Three proposed lower bounds for masses 3, 1 and 1 and charges −1, −1 and 5

In the 3D continuum (ħ = 1), three particles with masses 3, 1 and 1 and charges −1, −1 and 5 have
H = p₁²/6 + p₂²/2 + p₃²/2 + 1/r₁₂ − 5/r₁₃ − 5/r₂₃.
E is the bottom of the spectrum at zero total momentum, with no exchange symmetry imposed.
Test these claims.
(a) Give each attracted particle half of p₃²/2, for reduced masses 1.2 and 2/3, and drop the repulsion: E ≥ −1.2·5²/2 − (2/3)·5²/2.
(b) p₃² = (p₁ + p₂)² ≤ 2p₁² + 2p₂² decouples the particles, with masses 3/7 and 1/3. Dropping the repulsion, E ≥ −(3/7)·5²/2 − (1/3)·5²/2.
(c) With reduced masses the bare state is exp(−15r₁₃/4 − 5r₂₃/2), where ⟨r₁₂⟩ = 0.7408. Bazley's projection gives E ≥ −125/8 + min(1/0.7408, 75/16).

Final and intermediate bounds are rounded outwards (lower ones down, upper ones up), with their coefficients rounded in the safe direction and the masses around a fixed centre up. Gaps come from the printed bounds.

1. A trial state. Any state's mean energy bounds E from above. Put r₁₂ = x + y, r₁₃ = x + z, r₂₃ = y + z, with volume r₁₂r₁₃r₂₃ dx dy dz. For the weight exp(−αx − βy − γz), let Π = αβγ. In units of 1/Π³, the overlap (the integral of 1) is 2(α + β + γ)(αβ + αγ + βγ) − 4Π, and the integral of 1/r₁₂ is 2α²β² + (α + β + γ)Π. By parts, ψ = e^(−F) has ⟨p²⟩ = ⟨∇²F⟩/2. Take ψ = exp(−3r₁₂/2 − 11r₁₃/2 − 3r₂₃).
ψ² has (α, β, γ) = (14, 9, 17), Π = 2142 and overlap 2·40·517 − 4·2142 = 32792. 1/r₁₂ gives 2·126² + 85680 = 117432, 1/r₁₃ gives 2·238² + 85680 = 198968 and 1/r₂₃ gives 2·153² + 85680 = 132498.
Then p₁² gives (3/2)·117432 + (11/2)·198968 = 1270472, p₂² gives (3/2)·117432 + 3·132498 = 573642 and p₃² gives (11/2)·198968 + 3·132498 = 1491818. The kinetic energy is (1/6)·1270472 + (1/2)·573642 + (1/2)·1491818 = 3733426/3 and the net attraction is −117432 + 5·198968 + 5·132498 = 1539898.
Multiplying the exponents by λ gives ⟨H⟩ ≤ 37.9506λ² − 46.9595λ. At λ ≈ 0.6187, E ≤ −46.9595²/(4·37.9506) ≤ −14.526.

2. A bound that holds. Since p₃² = (p₁ + p₂)² = 0.23p₁² − 23p₂²/77 + (100/77)(0.77p₁ + p₂)², the kinetic energy is at least that of masses 1.78 and 1.43 around a fixed centre. Without 1/r₁₂ the ground state is exp(−8.9r₁₃ − 7.15r₂₃), at −89/4 − 143/8 = −321/8, and the next level is 429/32 higher. The bare ground state has ⟨r₁₂⟩ = 3/17.8 + 3/14.3 − (3·8.9² + 7·8.9·7.15 + 3·7.15²)/(2·16.05³) ≤ 0.2772, so by Cauchy–Schwarz 1/r₁₂ is at least 1/0.2772 times its projector. That lifts this one state and leaves the next level where it is.
E ≥ −321/8 + min(1/0.2772, 429/32) ≥ −36.518.

3. The claims.
(a) comes to −23.334 (rounded down), and is sound. The two atoms don't commute, but a sum of operators is at least the sum of their minima.
(b) comes to −9.524 (rounded down), and is false: the trial state lies at least 5.002 below it. That raises the kinetic energy, where a lower bound has to lower it.
(c) comes to −14.276 (rounded down), and is false: the trial state lies at least 0.25 below it. That state isn't an eigenfunction without repulsion. The term p₁·p₂ takes both signs, and a correlated state can make it negative.

Result: −23.334 ≤ E ≤ −14.526. Relative to the trial state's total binding, 14.526, the gaps are 151% (Bazley) and 60.6% (claim (a)).